BN¹¹⁺ at a bond length of 0.8: a moment bootstrap for the energy, and which identities to add

An electron moves around two fixed nuclei on the z axis: A, of charge 7, at z = −0.4, and B, of charge 5, at z = 0.4. Its distances are a from A and b from B. E is the ground-state energy. In atomic units, without the constant Coulomb energy between A and B,
  H = −∇²/2 + V, with V = −7/a − 5/b.
A large variational calculation gives E ≈ −30.8357 (computed), and the continuum starts at 0. The task is to prove a lower bound without a basis set.

Use the prolate spheroidal coordinates λ = 5(a + b)/4 and μ = 5(a − b)/4, and let p = λ² − μ², so that λ ≥ 1, −1 ≤ μ ≤ 1 and V = 5μ/p − 30λ/p. The lowest state is unique and has no nodes, so it is a function of λ and μ. With Δ = ∇²,
  |∇λ|² = 25(λ² − 1)/(4p), |∇μ|² = 25(1 − μ²)/(4p), ∇λ·∇μ = 0, Δλ = 25λ/(2p), Δμ = −25μ/(2p).

Let ψ be the lowest state, ⟨X⟩ the mean of X with weight |ψ|², and g = ∇ ln ψ. For any function f, ⟨f(H − E)⟩ = 0, which after integrating by parts reads
  ⟨f|g|²/2 + f(V − E) − Δf/4⟩ = 0.
For any vector field Y, integrating by parts gives
  ⟨Y·g + div Y/2⟩ = 0,
where div(h∇v) = ∇h·∇v + hΔv. Here Y and ∇f must stay bounded near the charges, have no jumps, and grow at most like a power, so that no boundary term is left. The bootstrap keeps a few of these identities, forgets that they come from a wave function, and allows any probability distribution of the configuration and of g that satisfies them. The bound is the lowest energy of any allowed distribution. An identity that this distribution already satisfies can't improve it alone. One that it violates may not either, if other distributions tie with it. To prove a bound, add the identities with multipliers, so that f and Y become sums. Completing the square in g gives
  ⟨f(V − E) − Δf/4 + div Y/2 − |Y|²/(2f)⟩ ≤ 0, provided that f ≥ 0.
So if the function in these brackets is nowhere negative with E₀ in place of E, then (E − E₀)⟨f⟩ ≥ 0, and E ≥ E₀. “Proved” means that this was verified rigorously for all configurations by Bernstein subdivision. Proved bounds are rounded down, and the gaps and their percentages come from the bounds and E as printed. Limits are for ε → 0⁺, and a vanishing probability can still add to a mean that is large there. The distributions are rounded, so they meet even the kept identities only to within about 3% of their terms.

Each round scans a list of 28 simple identities for single additions, taking each f with its matching Y. It also looks for groups, by adding all the identities up to some degree and, if they gain, dropping the least useful in turn. It sets aside additions that gain too little, are numerically doubtful, or would bring more than 6 new identities or 17 in all. Of the rest it keeps the one with the largest estimate of ln(old gap/new gap)/(n + 1), even if another has a better bound. Here n is the number of identities added, and the gap is to the computed E. Any other additions shown are picked afterwards, and only if their bounds are worse and don't nearly tie. The tests on the distributions also come afterwards, and play no part in the choice.

Start with (1) and (2):
  (1) f = 1: ⟨|g|²⟩/2 + 5⟨μ/p⟩ − 30⟨λ/p⟩ − E = 0.
  (2) Y = ∇λ: ⟨∇λ·g⟩ + 25⟨λ/p⟩/4 = 0.
With f = 1 and Y = 5.6∇λ, E ≥ −98 is proved, which leaves a gap of 67 to the computed E.
The allowed distribution with the lowest energy is about this one (computed), which no wave function has:
  probability 1 at λ = 1/ε + 1, μ = 0 (far away, in the midplane), with g = −5.6∇λ
  probability 11ε at λ = 1, μ = ε − 1 (at A), with g = −5.6∇λ

Round 1. Some of the candidate identities, tested on this distribution with E = −98:
  (3) Y = λμ∇μ: ⟨λμ∇μ·g⟩ + 25⟨λ/p⟩/8 − 75⟨λμ²/p⟩/8 = 0.
    Here the left side is 0 + 17.2 − 51.6 ≈ −34.4.
  (4) Y = μ∇μ: ⟨μ∇μ·g⟩ + 25⟨1/p⟩/8 − 75⟨μ²/p⟩/8 = 0.
    Here the left side is 0 + 17.2 − 51.6 ≈ −34.4.
  (5) Y = μ∇λ: ⟨μ∇λ·g⟩ + 25⟨λμ/p⟩/4 = 0.
    Here the left side is 0 − 34.4 ≈ −34.4.
Adding identities to those kept so far would give (computed):
  (3): E ≥ −36
  (4): E ≥ −35
  (5): no gain (meaning under about 1% of what is left to gain)
Keep (4). With f = 1 and Y = 3.1∇λ − 2.8μ∇μ, E ≥ −34.8 is proved, which leaves a gap of 4.0.
The allowed distribution with the lowest energy is about this one (computed), which no wave function has:
  probability 1 at λ = 1.174, μ = −0.85 (0.13 from A), with g = −3.1∇λ − 2.38∇μ

Round 2. Some of the candidate identities, tested on this distribution with E = −34.8:
  (6) Y = μ³∇μ: ⟨μ³∇μ·g⟩ + 75⟨μ²/p⟩/8 − 125⟨μ⁴/p⟩/8 = 0.
    Here the left side is 3.9 + 10.3 − 12.4 ≈ 1.8.
  (7) f = μ: ⟨μ|g|²⟩/2 + 25⟨μ/p⟩/8 − 30⟨λμ/p⟩ + 5⟨μ²/p⟩ − E⟨μ⟩ = 0.
    Here the left side is −21.1 − 4.1 + 45.7 + 5.5 − 29.6 ≈ −3.6.
  (5) as above.
    Here the left side is 9.50 − 9.51 ≈ −0.01.
  (8) Y = ∇μ: ⟨∇μ·g⟩ − 25⟨μ/p⟩/4 = 0.
    Here the left side is −6.29 + 8.10 ≈ 1.81.
  (9) Y = λ∇μ: ⟨λ∇μ·g⟩ − 25⟨λμ/p⟩/4 = 0.
    Here the left side is −7.39 + 9.51 ≈ 2.12.
Adding identities to those kept so far would give (computed):
  (6): E ≥ −32.7
  (5) and (7): E ≥ −33.8
  (5): no gain
  (8): E ≥ −33.3
  (9): E ≥ −33.4
Keep (6). With f = 1 and Y = 3∇λ + (1.3μ³ − 3.94μ)∇μ, E ≥ −32.69 is proved, which leaves a gap of 1.9.
The allowed distribution with the lowest energy is about this one (computed), which no wave function has:
  probability 0.81 at λ = 1.182, μ = −0.72 (0.18 from A), with g = −3∇λ − 2.35∇μ
  probability 0.19 at λ = 1.18, μ = −1 (on the axis, 0.072 from A), with g = −3∇λ − 2.64∇μ

Round 3. Some of the candidate identities, tested on this distribution with E = −32.69:
  (8) as above.
    Here the left side is −6.52 + 7.17 ≈ 0.65.
  (5) as above.
    Here the left side is 8.50 − 8.47 ≈ 0.03.
  (7) as above.
    Here the left side is −18.3 − 3.6 + 40.7 + 4.8 − 25.3 ≈ −1.7.
  (10) f = λ: ⟨λ|g|²⟩/2 − 25⟨λ/p⟩/8 − 30⟨λ²/p⟩ + 5⟨λμ/p⟩ − E⟨λ⟩ = 0.
    Here the left side is 27.5 − 5.2 − 58.9 − 6.8 + 38.6 ≈ −4.8.
  (11) Y = λ∇λ: ⟨λ∇λ·g⟩ + 75⟨λ²/p⟩/8 − 25⟨1/p⟩/8 = 0.
    Here the left side is −12.3 + 18.4 − 4.4 ≈ 1.7.
Adding identities to those kept so far would give (computed):
  (8): E ≥ −32.08
  (5), (7) and (8): E ≥ −31.34
  (10) and (11): no gain
Keep (5), (7) and (8). Leaving one of them out would give, for example (computed):
  (5) and (8) alone: E ≥ −32.08
  (7) and (8) alone: E ≥ −32.07
With f = 1 − 0.58μ and Y = (2.901 − 1.7μ)∇λ + (1.48 − 2.834μ + 0.3μ³)∇μ, E ≥ −31.36 is proved, which leaves a gap of 0.52.
The allowed distribution with the lowest energy is about this one (computed), which no wave function has:
  probability 0.718 at λ = 1.186, μ = −0.71 (0.19 from A), with g = −2.91∇λ − 2.4∇μ
  probability 0.19 at λ = 1.19, μ = −1 (on the axis, 0.076 from A), with g = −2.91∇λ − 2.54∇μ
  probability 0.092 at λ = 1.188, μ = 0.84 (0.14 from B), with g = −2.87∇λ + 1.41∇μ

Round 4. Some of the candidate identities, tested on this distribution with E = −31.36:
  (12) f = λ²: ⟨λ²|g|²⟩/2 + 25⟨1/p⟩/8 − 75⟨λ²/p⟩/8 − 30⟨λ³/p⟩ + 5⟨λ²μ/p⟩ − E⟨λ²⟩ = 0.
    Here the left side is 31.4 + 4.3 − 18.3 − 69.5 − 6.4 + 44.2 ≈ −14.3.
  (13) Y = λ²∇λ: ⟨λ²∇λ·g⟩ + 25⟨λ³/p⟩/2 − 25⟨λ/p⟩/4 = 0.
    Here the left side is −14.5 + 28.9 − 10.3 ≈ 4.1.
  (14) f = λμ: ⟨λμ|g|²⟩/2 + 5⟨λμ²/p⟩ − 30⟨λ²μ/p⟩ − E⟨λμ⟩ = 0.
    Here the left side is −17.6 + 5.6 + 38.6 − 23.2 ≈ 3.4.
  (15) Y = λμ∇λ: ⟨λμ∇λ·g⟩ + 75⟨λ²μ/p⟩/8 − 25⟨μ/p⟩/8 = 0.
    Here the left side is 8.1 − 12.1 + 2.8 ≈ −1.2.
  (16) Y = μ²∇μ: ⟨μ²∇μ·g⟩ + 25⟨μ/p⟩/4 − 25⟨μ³/p⟩/2 = 0.
    Here the left side is −2.74 − 5.70 + 8.30 ≈ −0.14.
Adding identities to those kept so far would give (computed):
  (12) and (13): no gain
  (14) and (15): no gain
  (16): E ≥ −31.10
Keep (16). With f = 1 − 0.03μ and Y = (2.89 − 0.09μ)∇λ + (1.97 − 1.82μ − 1.5μ² − 0.52μ³)∇μ, E ≥ −31.11 is proved, which leaves a gap of 0.27.
The allowed distribution with the lowest energy is about this one (computed), which no wave function has:
  probability 0.578 at λ = 1.188, μ = −0.92 (0.11 from A), with g = −2.89∇λ − 2.71∇μ
  probability 0.4 at λ = 1.187, μ = −0.52 (0.27 from A), with g = −2.89∇λ − 2.54∇μ
  probability 0.022 at λ = 1.19, μ = 0.8 (0.16 from B), with g = −2.89∇λ + 0.73∇μ

Round 5. Some of the candidate identities, tested on this distribution with E = −31.11:
  (9) as above.
    Here the left side is −7.94 + 8.18 ≈ 0.24.
  (12) as above.
    Here the left side is 33.6 + 4.4 − 18.6 − 70.5 − 7.8 + 43.9 ≈ −15.0.
  (13) as above.
    Here the left side is −14.7 + 29.4 − 10.4 ≈ 4.3.
  (10) as above.
    Here the left side is 28.3 − 5.2 − 59.4 − 6.5 + 36.9 ≈ −5.9.
  (11) as above.
    Here the left side is −12.4 + 18.6 − 4.4 ≈ 1.8.
  (14) as above.
    Here the left side is −21.1 + 5.8 + 46.6 − 26.7 ≈ 4.6.
  (15) as above.
    Here the left side is 9.7 − 14.6 + 3.4 ≈ −1.5.
Adding identities to those kept so far would give (computed):
  (9): no gain
  (12) and (13): no gain
  (9), (10) and (11): E ≥ −30.992
  (14) and (15): no gain
Keep (9), (10) and (11). Leaving one of them out would give, for example (computed):
  (10) and (11) alone: E ≥ −31.095
  (9) and (10) alone: no gain
With f = 1 + 0.794λ + 0.07μ and Y = (2.965 + 2.5λ + 0.1μ)∇λ + (1.15 + 2.3λ − 3.242μ − 3μ² − 1.04μ³)∇μ, E ≥ −30.996 is proved, which leaves a gap of 0.16.
The allowed distribution with the lowest energy is about this one (computed), which no wave function has:
  probability 0.58 at λ = 1.174, μ = −0.92 (0.10 from A), with g = −3.11∇λ − 2.73∇μ
  probability 0.4 at λ = 1.174, μ = −0.52 (0.26 from A), with g = −3.08∇λ − 2.57∇μ
  probability 0.01 at λ = 1, μ = 0.78 (between A and B, 0.088 from B), with g = −3∇λ + 0.76∇μ
  probability 0.01 at λ = 2.3, μ = 1 (on the axis, 0.52 from B), with g = −3.04∇λ + 0.29∇μ
  probability 0.077ε at λ = 1/ε + 1, μ = 0 (far away, in the midplane), with g = −3.15∇λ − 2.9∇μ

Round 6. Some of the candidate identities, tested on this distribution with E = −30.996:
  (12) as above.
    Here the left side tends to +∞.
  (14) as above.
    Here the left side is −22.8 + 6.1 + 48.3 − 26.0 ≈ 5.6.
  (15) as above.
    Here the left side is 9.8 − 15.1 + 3.7 ≈ −1.6.
  (13) as above.
    Here the left side tends to −∞.
Adding identities to those kept so far would give (computed):
  (14) and (15): E ≥ −30.989
  (12) and (13): E ≥ −30.898
  (15): no gain
Keep (12) and (13). Leaving one of them out would give, for example (computed):
  (12) alone: E ≥ −30.901
With f = 1 − 0.01λ − 0.017μ + 0.008λ² and Y = (2.6827 + 0.21λ − 0.05μ − 0.025λ²)∇λ + (1.935 + 0.03λ − 1.7745μ − 1.5μ² − 0.526μ³)∇μ, E ≥ −30.9 is proved, which leaves a gap of 0.064.
The allowed distribution with the lowest energy is about this one (computed), which no wave function has:
  probability 0.375 at λ = 1.183, μ = −0.52 (0.27 from A), with g = −2.9∇λ − 2.54∇μ
  probability 0.35 at λ = 1.1, μ = −0.91 (0.076 from A), with g = −2.89∇λ − 2.7∇μ
  probability 0.25 at λ = 1.665, μ = −0.93 (0.29 from A), with g = −2.95∇λ − 2.7∇μ
  probability 0.016 at λ = 1.8, μ = 0.8 (0.40 from B), with g = −2.96∇λ + 0.66∇μ
  probability 0.009 at λ = 1, μ = 0.79 (between A and B, 0.084 from B), with g = −2.87∇λ + 0.64∇μ
  probability 0.0029ε² at λ = 1/ε + 1, μ = 0 (far away, in the midplane), with g = 3.13∇λ

Round 7. Some of the candidate identities, tested on this distribution with E = −30.9:
  (17) Y = μ³∇λ: ⟨μ³∇λ·g⟩ + 25⟨λμ³/p⟩/4 = 0.
    Here the left side is 6.27 − 6.08 ≈ 0.19.
  (18) f = μ³: ⟨μ³|g|²⟩/2 − 75⟨μ/p⟩/8 + 75⟨μ³/p⟩/4 − 30⟨λμ³/p⟩ + 5⟨μ⁴/p⟩ − E⟨μ³⟩ = 0.
    Here the left side is −12.9 + 10.4 − 15.5 + 29.2 + 3.8 − 15.6 ≈ −0.6.
  (14) as above.
    Here the left side is −23.6 + 5.8 + 46.6 − 29.0 ≈ −0.2.
  (15) as above.
    Here the left side is 11.2 − 14.6 + 3.5 ≈ 0.1.
  (19) f = μ²: ⟨μ²|g|²⟩/2 − 25⟨1/p⟩/8 + 75⟨μ²/p⟩/8 − 30⟨λμ²/p⟩ + 5⟨μ³/p⟩ − E⟨μ²⟩ = 0.
    Here the left side is 15.5 − 4.4 + 9.2 − 34.6 − 4.1 + 19.3 ≈ 0.9.
  (20) Y = μ²∇λ: ⟨μ²∇λ·g⟩ + 25⟨λμ²/p⟩/4 = 0.
    Here the left side is −7.40 + 7.20 ≈ −0.20.
Adding identities to those kept so far would give (computed):
  (17) and (18): E ≥ −30.884
  (14) and (15): no gain
  (19) and (20): E ≥ −30.896
Keep (17) and (18). Leaving one of them out would give, for example (computed):
  (17) alone: E ≥ −30.897
  (18) alone: no gain
With f = 1 − 0.014λ − 0.425μ + 0.01λ² + 0.204μ³ and Y = (2.6265 + 0.25λ − 1.25μ − 0.03λ² + 0.6μ³)∇λ + (1.774 + 0.04λ − 2.4865μ − 0.6μ² + 0.283μ³)∇μ, E ≥ −30.886 is proved, which leaves a gap of 0.050.
One more round was tried, but did not end in a better proved bound.

With 15 identities, the gap is 0.075% of the first one, and 0.16% of the binding energy.